Density-matrix bounds for triplet NO⁻ as its bond stretches, (8e, 6o)

The bond length is set to r = 1.1, 1.25, 1.5, 1.8, 2.1, 2.5 and 3.1 Å. At each point H is the Coulomb Hamiltonian of 8 electrons in the 6 natural orbitals of a ³A₂ CASSCF/def2-SVP solution, with 4 inner orbitals (4 a₁) kept full. This finite model is defined by its integrals in double precision, and its lower bounds say nothing about the continuum.

Orbitals at 1.25 Å (C2v labels; main atomic weights):
1 (b₁), 2 (b₂): π; O 2p 71%, N 2p 29%
3 (a₁): σ; O 2p 55%, N 2p 41%
4 (b₁), 5 (b₂): π*; N 2p 69%, O 2p 29%
6 (a₁): σ*; N 2p 41%, O 2p 30%

E(r) is H's lowest triplet eigenvalue, in millihartree (mEh) from −129.092 hartree. The correlation energy will mean its depth below Φ, the high-spin determinant of these orbitals with most weight in that state. How do the lower bounds hold up along this path, and what do they prove about its shape?

Energy bounds are rounded outwards (lower ones down, upper ones up). The gaps and percentages that follow come from the printed numbers.

⟨H⟩ is linear in the one- and two-electron density matrices (the moments), so its minimum under conditions that every state obeys is a lower bound, here certified in interval arithmetic. The minimizing moments are called the optimum. With annihilators a, occupations n = a†a and their total N, ⟨B†B⟩ ≥ 0 for any linear combination B of monomials aa (D), a†a† (Q) or a†a (G). For aaa (T1) or a†aa (T2), the three-electron terms cancel in ⟨B†B + BB†⟩ ≥ 0. With S_z = S = 1, the sum rules are ⟨X(N↑ − 5)⟩ = ⟨X(N↓ − 3)⟩ = ⟨XS₊⟩ = 0 for X = 1 or a†a.

Full CI gives the trial state Ψ (³A₂), which is numerically exact, so the gaps below are the lower bounds' own slack.
r | natural occupations | weight of Φ | correlation energy | E ≤
1.1 Å | 1.99 1.99 1.98 1.01 1.01 0.02 | 0.98 | 47.8 | −15.836
1.25 Å | 1.98 1.98 1.97 1.02 1.02 0.03 | 0.96 | 65.5 | −65.287
1.5 Å | 1.96 1.96 1.93 1.04 1.04 0.07 | 0.93 | 97.2 | −33.047
1.8 Å | 1.96 1.96 1.83 1.04 1.04 0.17 | 0.87 | 121 | 32.16
2.1 Å | 1.98 1.98 1.64 1.01 1.01 0.36 | 0.76 | 128 | 73.61
2.5 Å | 2.00 2.00 1.36 1.00 1.00 0.65 | 0.56 | 179 | 94.75
3.1 Å | 2.00 2.00 1.13 1.00 1.00 0.87 | 0.41 | 257 | 103.77
At 2.5 Å and 3.1 Å, Φ is a poor reference. It may lie well above the Hartree–Fock determinant, which would make the relative gaps there look smaller.

Lower bounds, with each gap as a share of the correlation energy:
r | DQ | DQG | DQG+T1 | DQG+T1+T2
1.1 Å | −131.7 (242%) | −16.550 (1.5%) | −16.275 (0.92%) | −15.839 (0.0063%)
1.25 Å | −242.1 (270%) | −66.775 (2.3%) | −66.350 (1.6%) | −65.399 (0.17%)
1.5 Å | −337 (313%) | −37.32 (4.4%) | −36.59 (3.6%) | −34.325 (1.3%)
1.8 Å | −393 (351%) | 22.46 (8.0%) | 23.71 (7.0%) | 28.21 (3.3%)
2.1 Å | −409 (377%) | 63.26 (8.1%) | 65.50 (6.3%) | 70.93 (2.1%)
2.5 Å | −473 (317%) | 81.42 (7.4%) | 86.19 (4.8%) | 90.61 (2.3%)
3.1 Å | −561 (259%) | 78.2 (9.9%) | 88.52 (5.9%) | 91.18 (4.9%)
mean seconds | 0.08 | 0.2 | 0.3 | 1.6

Next is the DQG optimum, uncertified. An eigenvalue is the least value of a condition's mean square over B with coefficients of norm 1 (– if above −10⁻⁵). At 2.5 Å and 3.1 Å another triplet is so close that the optimum may resemble a mixture of states.
r | DQG gap | largest difference from Ψ's occupations | T1 eigenvalue | T2 eigenvalue | gap closed by T1
1.1 Å | 0.714 | 0.0007 | −0.00038 | −0.00069 | 39%
1.25 Å | 1.488 | 0.0021 | −0.00081 | −0.0014 | 29%
1.5 Å | 4.273 | 0.010 | −0.0025 | −0.0042 | 17%
1.8 Å | 9.70 | 0.035 | −0.0063 | −0.010 | 13%
2.1 Å | 10.35 | 0.043 | −0.012 | −0.018 | 22%
2.5 Å | 13.33 | 0.29 | −0.017 | −0.018 | 36%
3.1 Å | 25.57 | 0.31 | −0.025 | −0.011 | 40%

At 1.25 Å, Ψ has the leading weights |222110⟩ 0.964, |112220⟩ 0.012, |121211⟩ 0.0082 (digits are occupations of that point's natural orbitals, in order). The DQG optimum violates T1, for example on orbitals 1 [π], 3 [σ], 4 [π*] and 6 [σ*]. Take B₁ = a₆↓a₆↑a₄↓ and B₂ = a₆↓a₃↓a₁↑ (braces are anticommutators).
rounded mean of | Ψ | DQG
{B₁†, B₁} = n₄↓n₆↑n₆↓ + (1−n₄↓)(1−n₆↑)(1−n₆↓) = 1 − n₄↓ − n₆↑ − n₆↓ + n₄↓n₆↑ + n₄↓n₆↓ + n₆↑n₆↓ | 0.96427 | 0.96247
{B₂†, B₂} = n₁↑n₃↓n₆↓ + (1−n₁↑)(1−n₃↓)(1−n₆↓) | 0.00043 | 0.00004
{B₁†, B₂} = [n₆↓ + (1−n₆↓)]a†₄↓a†₆↑a₃↓a₁↑ = a†₄↓a†₆↑a₃↓a₁↑ | −0.01352 | −0.01520
In the last column the cross term's size exceeds the Cauchy–Schwarz limit √(0.96247×0.00004) = 0.00620. For B = B₁ + 41B₂, ⟨B†B + BB†⟩ = 0.96247 + 1681×0.00004 − 82×0.01520 = −0.21669, against 0.57846 in Ψ. Alone, this 2×2 block gives E ≥ −66.741, closing 2.3% of the gap.

That optimum also violates T2, for example on orbitals 1 [π], 3 [σ], 4 [π*] and 6 [σ*]. Take B₁ = a†₆↑a₃↓a₁↓ and B₂ = a†₁↑a₄↓a₁↓.
rounded mean of | Ψ | DQG
{B₁†, B₁} = n₁↓n₃↓(1−n₆↑) + (1−n₁↓)(1−n₃↓)n₆↑ = n₆↑ + n₁↓n₃↓ − n₁↓n₆↑ − n₃↓n₆↑ | 0.96427 | 0.96243
{B₂†, B₂} = (1−n₁↑)n₁↓n₄↓ + n₁↑(1−n₁↓)(1−n₄↓) | 0.00019 | 0.00005
{B₁†, B₂} = [n₁↓ + (1−n₁↓)]a†₁↑a†₃↓a₆↑a₄↓ = a†₁↑a†₃↓a₆↑a₄↓ | −0.01352 | −0.01520
In the last column the cross term's size exceeds the Cauchy–Schwarz limit √(0.96243×0.00005) = 0.00694. For B = B₁ + 41B₂, ⟨B†B + BB†⟩ = 0.96243 + 1681×0.00005 − 82×0.01520 = −0.19992, against 0.17502 in Ψ. Alone, this 2×2 block gives E ≥ −66.769, closing 0.4% of the gap.

At 3.1 Å, where the DQG gap is largest in mEh, Ψ has the leading weights |222110⟩ 0.409, |221111⟩ 0.316, |220112⟩ 0.275. The DQG optimum violates T1, for example on orbitals 4, 5 [N 2pπ]. For B = a₅↓a₅↑a₄↓, {B†, B} = n₄↓n₅↑n₅↓ + (1−n₄↓)(1−n₅↑)(1−n₅↓) = 1 − n₄↓ − n₅↑ − n₅↓ + n₄↓n₅↑ + n₄↓n₅↓ + n₅↑n₅↓ has the rounded mean 0.000 in Ψ, but −0.023 in that optimum. Alone, this inequality gains next to nothing.

That optimum also violates T2, for example on orbitals 2 [O 2pπ] and 4 [N 2pπ]. For B = a†₂↓a₄↓a₄↑, {B†, B} = (1−n₂↓)n₄↑n₄↓ + n₂↓(1−n₄↑)(1−n₄↓) = n₂↓ − n₂↓n₄↑ − n₂↓n₄↓ + n₄↑n₄↓ has the rounded mean 0.000 in Ψ, but −0.010 in that optimum. Alone, this inequality gains next to nothing.

One point's lower bound and another's upper bound enclose E(3.1 Å) − E(1.25 Å), which the trial energies put at 169.057.
conditions | at least | at most | width over that
DQG | 78.2 − (−65.287) = 143.487 | 103.77 − (−66.775) = 170.545 | 16%
DQG+T1 | 88.52 − (−65.287) = 153.807 | 103.77 − (−66.350) = 170.12 | 9.6%
DQG+T1+T2 | 91.18 − (−65.287) = 156.467 | 103.77 − (−65.399) = 169.169 | 7.5%
DQG proves that 1.25 Å is the lowest of these points in this orbital space, whereas DQ cannot rule out 1.1 Å, 1.5 Å, 1.8 Å, 2.1 Å, 2.5 Å or 3.1 Å.